Entropy of the four-colouring problem on the star (3.12.12) lattice

The infinite star (3.12.12) lattice has sites A to F in each cell (x,y). The bonds are A–B, A–C, A–F(0,−1), B–C, B–E(−1,0), C–D, D–E, D–F, E–F and their translates, where a bare letter means cell 0. Each site has one of the colours a, b, c, d, and δᵢⱼ is 1 for equal colours and 0 otherwise. The Boltzmann weight has a factor (1 − δᵢⱼ) for each bond. Z sums these weights on a box of N sites with free boundaries. Bound p = lim (ln Z)/N, the entropy per site.

Bounds are rounded outwards (lower ones down, upper ones up). Gaps and percentages come from the printed numbers.

Give the states a, b, c, d independent probabilities (0, 1, 0, 0) on A and E; (1, 0, 0, 0) on B and D; (0, 0, 1/2, 1/2) on C and F, which breaks no exclusion. No state has an entropy above p, so p ≥ 0.2310.

Order the sites by y, then x, then letter, and write the weight as a product of one factor W per site, which depends on that site and on a few earlier ones, its shield. Summing over the last site turns its W into a number R(shield), and so on backwards, so each site multiplies Z by between min R and max R. Moving a positive factor from some sites in one W to their translates in another leaves p unchanged, and can make R more even. Each site is numbered 0, and its shield 1, 2, … is the first k of its list, but always includes those before the semicolon, with which it interacts.
A: F(0,−1); E(−1,0), F(1,−1), F(−1,0), F(2,−1), F(−2,0), F(3,−1)
B: A, E(−1,0); F(1,−1), F(−1,0), F(2,−1), F(−2,0), F(3,−1)
C: B, A; F(1,−1), F(−1,0), F(2,−1), F(−2,0), F(3,−1)
D: C; F(1,−1), F(−1,0), F(2,−1), F(−2,0), F(3,−1), F(−3,0)
E: D; F(1,−1), F(2,−1), F(−1,0), F(3,−1), F(−2,0), F(4,−1)
F: E, D; F(−1,0), F(2,−1), F(−2,0), F(1,−1), F(3,−1)
Shield states are listed up to permuting the colours. States that break an exclusion within the shield cannot occur, and are left out.

With nothing moved, only the sites that interact with site 0 matter.
A: W = (1 − δ₀₁), and R = 3 always.
B: W = (1 − δ₀₁)(1 − δ₀₂), so R(aa) = 3, R(ab) = 2.
C: With the exclusion already obeyed on 1–2, W = (1 − δ₀₁)(1 − δ₀₂), and R = 2 always.
D: W = (1 − δ₀₁), and R = 3 always.
E: W = (1 − δ₀₁), and R = 3 always.
F: With the exclusion already obeyed on 1–2, W = (1 − δ₀₁)(1 − δ₀₂), and R = 2 always.
Hence 3 × 2 × 2 × 3 × 3 × 2 ≤ e^(6p) ≤ 3 × 3 × 2 × 3 × 3 × 2, and 0.895 ≤ p ≤ 0.964.

At k = 2, move factors from 1,2 of A to 2,0 of E; 1,2 of B to 0,2 of A and 1,2 of E to 0,2 of D.
A: W = (1 − δ₀₁) · (7/6)^δ₁₂ · (3/2)^δ₀₂, and R = 3×7/6 = 7/2 always.
B: W = (1 − δ₀₁)(1 − δ₀₂) · (2/3)^δ₁₂, and R = 3×2/3 = 2 always.
C: With the exclusion already obeyed on 1–2, W = (1 − δ₀₁)(1 − δ₀₂), and R = 2 always.
D: W = (1 − δ₀₁) · (21/20)^δ₀₂, so R(aa) = 3, R(ab) = 21/20 + 2 = 61/20.
E: W = (1 − δ₀₁) · (6/7)^δ₀₂ · (20/21)^δ₁₂, and R = 3×20/21 = 20/7 always.
F: With the exclusion already obeyed on 1–2, W = (1 − δ₀₁)(1 − δ₀₂), and R = 2 always.
Hence 7/2 × 2 × 2 × 3 × 20/7 × 2 ≤ e^(6p) ≤ 7/2 × 2 × 2 × 61/20 × 20/7 × 2, and 0.9134 ≤ p ≤ 0.9162.

At k = 3, move factors from 1,2 of A to 2,0 of E; 1,2 of B to 0,2 of A; 2,3 of C to 0,3 of A; 1,3 of C to 0,3 of B; 1,2 of D to 0,3 of C and 1,2 of E to 0,2 of D.
A: W = (1 − δ₀₁) · (7/6)^δ₁₂ · (3/2)^δ₀₂ · (118/117)^δ₀₃, so R(aaa) = R(aba) = 3×7/6 = 7/2, R(aab) = 413/351 + 2×7/6 = 1232/351, R(abb) = 59/39 + 2 = 137/39, R(abc) = 3/2 + 118/117 + 1 = 821/234.
B: W = (1 − δ₀₁)(1 − δ₀₂) · (2/3)^δ₁₂ · (118/117)^δ₀₃, so R(aaa) = R(aba) = R(abb) = 3×2/3 = 2, R(aab) = 236/351 + 2×2/3 = 704/351, R(abc) = 118/117 + 1 = 235/117.
C: With the exclusion already obeyed on 1–2, W = (1 − δ₀₁)(1 − δ₀₂) · (117/118)^(δ₁₃ + δ₂₃) · (59/60)^δ₀₃, so R(aba) = R(abb) = 2×117/118 = 117/59, R(abc) = 59/60 + 1 = 119/60.
D: W = (1 − δ₀₁) · (60/59)^δ₁₂ · (21/20)^δ₀₂, so R(aaa) = R(aab) = 3×60/59 = 180/59, R(aba) = R(abb) = R(abc) = 21/20 + 2 = 61/20.
E: W = (1 − δ₀₁) · (6/7)^δ₀₂ · (20/21)^δ₁₂, and R = 3×20/21 = 20/7 always.
F: With the exclusion already obeyed on 1–2, W = (1 − δ₀₁)(1 − δ₀₂), and R = 2 always.
Hence 7/2 × 2 × 117/59 × 61/20 × 20/7 × 2 ≤ e^(6p) ≤ 137/39 × 235/117 × 119/60 × 180/59 × 20/7 × 2, and 0.9147 ≤ p ≤ 0.9162.

Next, arbitrary moved factors are optimized for each side separately, the lower one by a local search. The upper bound is then the Markov entropy decomposition, which replaces the entropy per site by that of a site given its shield. Gaps are relative to Δ ≈ 0.916, the midpoint of the best bounds.
k | shield states | p ≥ | p ≤ | gap/Δ | time
1 | 7 | 0.895 | 0.964 | 7.5% | 0.1 s
2 | 10 | 0.9134 | 0.9162 | 0.31% | 0.2 s
3 | 26 | 0.91539 | 0.91562 | 0.025% | 0.2 s
4 | 70 | 0.915483 | 0.915521 | 0.0041% | 0.7 s
5 | 246 | 0.9155085 | 0.9155133 | 0.00052% | 5 s
6 | 918 | 0.91551080 | 0.91551135 | 6.0×10⁻⁵% | 0.7 s
7 | 3,542 | 0.915511142 | 0.915511203 | 6.7×10⁻⁶% | 7 s

The Bethe approximation, 0.9548, lies 4.3% of Δ above the best upper bound. At k = 5, the upper bound is 0.964 with nothing moved, no better with one-site factors, 0.915677 with pairs, 0.9155139 with triples and 0.9155133 with four-site factors, as with all factors.